Seven quantum particles joined as a network of 17 bonds: bounds from springs

Seven distinguishable particles of mass 1 move in the two-dimensional continuum at zero total momentum. They are bonded along 14, 15, 16, 17, 23, 24, 25, 26, 27, 34, 35, 36, 37, 46, 47, 56, 57, and H = Σpᵢ²/2mᵢ + Σ_bonds v(r), with ħ = 1. Bound the ground-state energy E for v = −1/r and v = r.

Bounds are rounded outwards (lower ones down, upper ones up), and the constants in their formulas in the safe direction. Percentages come from the printed numbers.

If the kinetic energy is at least Σap², with each p conjugate to its bond, then E is at least the sum of the lowest levels e(a) of ap² + v. The naive split divides each particle's 1/2m equally among its bonds. Any springs kr²/2 on the bonds give a split that wastes nothing: if their ground state has ⟨r²⟩ = D on a bond, then a = kD²/2 and p = Σₗ⟨rₗ·r⟩pₗ/⟨r²⟩ (optimized Hall–Post). In the tables D, a and e are rounded down in turn, and sums count each bond of a row. For k = 1 the normal modes' z = ω² solve (z − 4)(z − 5)²(z − 6)(z − 7)² = 0, and are 4, 5, 5, 6, 7, 7, so Σω = ΣD ≈ 14.21.
bonds | naive a | D | a
14, 15, 16, 17 | 1/8 + 1/10 = 9/40 | 0.871910 | 0.380113
23 | 1/10 + 1/10 = 1/5 | 0.816496 | 0.333332
24, 25, 26, 27, 34, 35, 36, 37 | 1/10 + 1/10 = 1/5 | 0.826034 | 0.341166
46, 47, 56, 57 | 1/10 + 1/10 = 1/5 | 0.825178 | 0.340459

For v = −1/r, scaling gives e(a) = −1/a. The best springs obey k ∝ 1/D^(3/2), solved by iteration (0.06 s) and rounded.
bond | naive e | e at k = 1 | tuned k | D | a | e
14 (×4) | −4.445 | −2.631 | 0.83 | 0.9363 | 0.3638 | −2.749
23 | −5.000 | −3.001 | 1 | 0.8247 | 0.3400 | −2.942
24 (×8) | −5.000 | −2.932 | 0.97 | 0.8437 | 0.3452 | −2.897
46 (×4) | −5.000 | −2.938 | 0.95 | 0.8528 | 0.3454 | −2.896
Summing over bonds gives E ≥ −82.780 (naive), −48.733 (k = 1) and −48.698 (tuned k). Parabolas α + 3.15 kr²/2 that touch v lie above it, so envelope theory gives Σα + Σω ≤ −36.523 + 13.723 × √3.15, and E ≤ −12.167. A Gaussian with variances sD has ⟨H⟩ ≤ 3.4306/s − 22.904/√s, so E ≤ −38.228 at s = 0.0897. Write it as exp(−ρ²/4s). Any function of this hyperradius ρ sees at most −1.1436∇² − 74.259/ρ in 12 dimensions, the operator that reproduces those terms, so E ≤ −39.850.
Thus −48.698 ≤ E ≤ −39.850. Relative to the best upper bound, the three splits fall short by 108%, 22% and 22%, and the envelope misses by 69%. Tuning the springs closes under 1% of the gap left at k = 1.

For v = r, scaling gives e(a) ≥ 1.73721 a^(1/3). The best springs obey k ∝ 1/√D, solved by iteration (0.06 s) and rounded.
bond | naive e | e at k = 1 | tuned k | D | a | e
14 (×4) | 1.056 | 1.25841 | 0.96 | 0.885744 | 0.376580 | 1.25450
23 | 1.015 | 1.20451 | 1 | 0.819231 | 0.335569 | 1.20720
24 (×8) | 1.015 | 1.21387 | 0.99 | 0.830780 | 0.341646 | 1.21444
46 (×4) | 1.015 | 1.21303 | 0.99 | 0.831528 | 0.342262 | 1.21517
Summing over bonds gives E ≥ 17.419 (naive), 20.80123 (k = 1) and 20.80140 (tuned k). Parabolas α + 1.15 kr²/2 that touch v lie above it, so envelope theory gives Σα + Σω ≤ 7.517 + 14.094 × √1.15, and E ≤ 22.632. A Gaussian with variances sD has ⟨H⟩ ≤ 3.5233/s + 19.563 √s, so E ≤ 20.879 at s = 0.506. Functions of its hyperradius see at most −1.1745∇² + 5.7662 ρ in 12 dimensions, so E ≤ 20.861.
Thus 20.80140 ≤ E ≤ 20.861. Relative to the best upper bound, the three splits fall short by 16%, 0.29% and 0.29%, and the envelope misses by 8.5%. Tuning the springs closes under 1% of the gap left at k = 1.